The one-dimensional soft-Coulomb model of [H–He–H]²⁺

Two electrons on a continuous line repel by w(r) = 1/√(r² + 0.5625), in atomic units. Fixed nuclei of charges 1, 2 and 1 at x = −2.25, −0.75 and 2.25 attract each with v(x) = −1/√((x + 2.25)² + 0.5625) − 2/√((x + 0.75)² + 0.5625) − 1/√((x − 2.25)² + 0.5625). E is the lowest singlet, and E′ the lowest triplet. Nuclear repulsion is not included.

Bounds, including those on v and orbital energies, are rounded outwards (lower ones down, upper ones up). Tabulated gaps come from the printed numbers.

Cutting the line at ±8 with Neumann conditions can only lower E, and v ≥ −0.545 outside. With one or two electrons out there, their repulsion dropped and the rest bounded as below, the energy is at least −2.923 − 0.545 = −3.468 or −2 × 0.545 = −1.090. So a lower bound for |x| < 8 holds on the whole line, up to −3.468.

At the nuclei, v(−2.25) = −4/3 − 2/√2.8125 − 1/√20.8125 = −2.745, v(−0.75) = −1/√2.8125 − 8/3 − 1/√9.5625 = −3.586 and v(2.25) = −1/√20.8125 − 2/√9.5625 − 4/3 = −2.199. Inside the cuts, orbitals 1 to 6 have energies of at least −2.923, −2.054, −1.703, −1.213, −0.864, −0.666. Dropping w gives E ≥ −2 × 2.923 = −5.846.

A preliminary trial state gives E ≤ −4.94. Bazley's inequality w ≥ P[P(w + c)⁻¹P]⁻¹P − c holds for any projection P and shift c > 0. If P keeps the orbital products with energy under the cutoff −4.94 + c, all others stay at or above −4.94, and a finite matrix gives the bound. For the orbitals (1,1) alone, ⟨w⟩ ≈ 0.950 would become 1/0.6275 − 0.7 ≈ 0.894 at c = 0.7. The cutoff −4.24 keeps (1,1), (1,2) and (1,3), where 1/(w + 0.7) ≈ [[0.627, −0.003, 0.059], [−0.003, 0.700, −0.092], [0.059, −0.092, 0.877]]. From unrounded entries and orbital energies, H becomes [[−4.9408, −0.0082, −0.1089], [−0.0082, −4.2278, 0.1529], [−0.1089, 0.1529, −4.1613]], which gives −4.956. The best trial state's main configurations in the first eight orbitals have these uncertified weights.
orbitals | energy | in that matrix's lowest state | in the best trial state (hard-wall orbitals)
(1,1) | −2 × 2.923 = −5.846 | 0.9803 | 0.9598
(1,3) | −2.923 − 1.703 = −4.626 | 0.0194 | 0.0216
(2,2) | −2 × 2.054 = −4.108 | left out | 0.0094
(1,4) | −2.923 − 1.213 = −4.136 | left out | 0.0052
(2,3) | −2.054 − 1.703 = −3.757 | left out | 0.0010
(1,6) | −2.923 − 0.666 = −3.589 | left out | 0.0005
(1,2) | −2.923 − 2.054 = −4.977 | 0.0003 | 0.0004
all others | – | under 0.0005 | 0.0021

Rayleigh–Ritz with walls at ±8 gives upper bounds, and gaps are relative to w's effect, 0.901.
c | cutoff | Neumann states | lower | upper | gap | time
0.7 | −4.24 | 3 | −4.956 | −4.914 | 4.7% | 30 ms
1.5 | −3.44 | 9 | −4.9481 | −4.9396 | 0.94% | 30 ms
3 | −1.94 | 28 | −4.9457 | −4.9434 | 0.26% | 40 ms
5 | 0.06 | 73 | −4.94514 | −4.94456 | 0.064% | 50 ms
10 | 5.06 | 183 | −4.944988 | −4.944922 | 0.0073% | 80 ms
30 | 25.06 | 605 | −4.9449724 | −4.9449703 | 0.00023% | 0.50 s
So −4.9449724 ≤ E ≤ −4.9449703. Even without w, the enclosures of the orbital energies would leave a gap of 7.2×10⁻⁷. Removing one electron leaves [H–He–H]³⁺ in [−2.92233, −2.92232], costing 2.0226403 to 2.0226524.

The same method encloses the other state.
state | bound without w (inside the cuts) | main orbitals and weight | lower | upper | minus E
lowest triplet | −4.977 | (1,2), 90% | −4.4755588 | −4.4755564 | [0.4694115, 0.4694160]

Moving the three nuclei gives:
spacings | nuclear repulsion | that plus E | E′ − E
0.5, 2 | 2w(0.5) + 2w(2) + w(2.5) = 3.5383 | [−2.36168, −2.36167] | [0.71127, 0.71129]
1, 2.5 | 2w(1) + 2w(2.5) + w(3.5) = 2.6456 | [−2.75416, −2.75415] | [0.57248, 0.57250]
1.5, 3 | 2w(1.5) + 2w(3) + w(4.5) = 2.058529905 | [−2.8864425, −2.8864403] | [0.4694115, 0.4694160]
2, 3.5 | 2w(2) + 2w(3.5) + w(5.5) = 1.6752 | [−2.89523, −2.89522] | [0.39008, 0.39010]
3, 4.5 | 2w(3) + 2w(4.5) + w(7.5) = 1.2178 | [−2.83989, −2.83987] | [0.27000, 0.27003]
So along this path the total has a local minimum between (1.5, 3) and (3, 4.5).